Barta's bound for the XXZ model on a polyhedron of 24 triangles and 4 quadrilaterals

For 18 spins 1/2, H = Σ (−SᵢˣSⱼˣ − SᵢʸSⱼʸ + 2 SᵢᶻSⱼᶻ) over 44 bonds: the path 1–2–…–18, 1–5, 1–6, 1–7, 2–8, 2–17, 3–5, 3–14, 4–13, 4–14, 5–11, 5–13, 6–11, 7–9, 7–10, 7–11, 8–18, 9–18, 10–12, 10–15, 10–18, 11–13, 12–15, 13–15, 14–16, 14–17, 15–18, 16–18. Bound the lowest energy E with total Sᶻ = 0, and the step from E to the lowest energy with Sᶻ = 1.

Bounds are rounded outwards (lower ones down, upper ones up) unless marked “about”, and the stars' minima are rounded down. Errors and the step's range come from the printed bounds.

Every exchange element is −1/2, though the graph has odd loops, so E ≥ min Hψ/ψ for any ψ > 0 on the 48,620 configurations with 9 spins down. If a counts antiparallel bonds, ψ = 1 has Hψ/ψ = 22 − 1.5a. As a is at most 32 and averages 44×2×9×9/(18×17) = 396/17, −26 ≤ E ≤ −12.941.

Take ψ = tᵃ with t = 1.29. Exchanging an antiparallel bond's spins adds −½t^(the change in a) to the diagonal energy. The worst configuration at each a:
a | configurations | down spins of the worst | Hψ/ψ
32 | 44 | {1,3,4,8,9,11,12,15,17} | −10 − ½(2 + 14t⁻² + 14t⁻⁴ + 2t⁻⁶) ≥ −17.952
30 | 456 | {1,3,4,6,8,10,12,15,17} | −8 − ½(2t² + 6 + 14t⁻² + 6t⁻⁴ + 2t⁻⁶) ≥ −18.171
28 | 3716 | {2,4,5,7,9,10,11,14,16} | −6 − ½(5t² + 10 + 7t⁻² + 5t⁻⁴ + t⁻⁶) ≥ −18.275
26 | 9744 | {2,4,6,7,9,10,11,14,16} | −4 − ½(10t² + 8 + 4t⁻² + 4t⁻⁴) ≥ −18.245
24 | 13,844 | {1,2,4,7,9,10,13,14,15} | −2 − ½(14t² + 8 + 2t⁻²) ≥ −18.250
22 | 10,960 | {1,2,3,7,9,10,14,15,16} | −½(6t⁴ + 6t² + 10) ≥ −18.300
20 | 6248 | {1,2,4,8,12…16} | 2 − ½(2t⁶ + 4t⁴ + 8t² + 6) ≥ −17.804
18 | 2352 | {2,3,4,7…12} | 4 − ½(t⁶ + 8t⁴ + 7t² + 2) ≥ −16.206
16 | 960 | {2,3,6…12} | 6 − ½(2t⁶ + 9t⁴ + 2t² + 3) ≥ −14.234
14 | 248 | {1,2,3,5,6,7,9,10,11} | 8 − ½(4t⁶ + 6t⁴ + 2t² + 2) ≥ −12.189
12 | 48 | {1…9} | 10 − ½(5t⁶ + 7t⁴) ≥ −11.213
So E ≥ −18.300. Raising t worsens the row a = 22, and lowering it a = 28. Numerically, those values of a hold 2.1% and 38% of the true state's weight.

For comparison, a star of d bonds with Sᶻ = m has its lowest level at −Δ/4 − ½√((d+1)²/4 + (Δ² − 1)m²) if |m| ≤ (d − 1)/2, where Δ = 2 is the zz coupling. Its polarized states, at Δd/4, lie higher. H is half the sum of the stars of 4 and 6 bonds around every site, with the minima −0.5 − ½√(2.5² + 3×1.5²) and −0.5 − ½√(3.5² + 3×2.5²), so E ≥ ½(−10×2.303 − 8×3.284) = −24.651.

The eigenvector certifies −16.58498 ≤ E ≤ −16.58497. Barta's and Rayleigh's bounds, each optimized, with parameters counted after symmetry and errors relative to that upper end:
  tᵃ (1 parameter, 0.2 s): −18.275 (10%) and −16.409 (1.1%)
  a factor per bond (8 parameters, 0.3 s): −17.816 (7.4%) and −16.477 (0.65%)
  + pairs at distance 2 (22 parameters, 0.6 s): −17.539 (5.8%) and −16.545 (0.24%)
  + all pairs (26 parameters, 0.6 s): −17.383 (4.8%) and −16.558 (0.16%)
Rayleigh's best t is about 1.377, and at its unrounded value Barta's bound is about −22.6.

With 8 spins down, such functions give [−17.136, −16.165]. So by them alone the step lies between −17.136 + 16.558 = −0.578 and −16.165 + 17.383 = 1.218, which doesn't even show its sign. That sector's eigenvector certifies [−16.20850, −16.20849], and the two eigenvectors narrow the difference to [0.37647, 0.37649].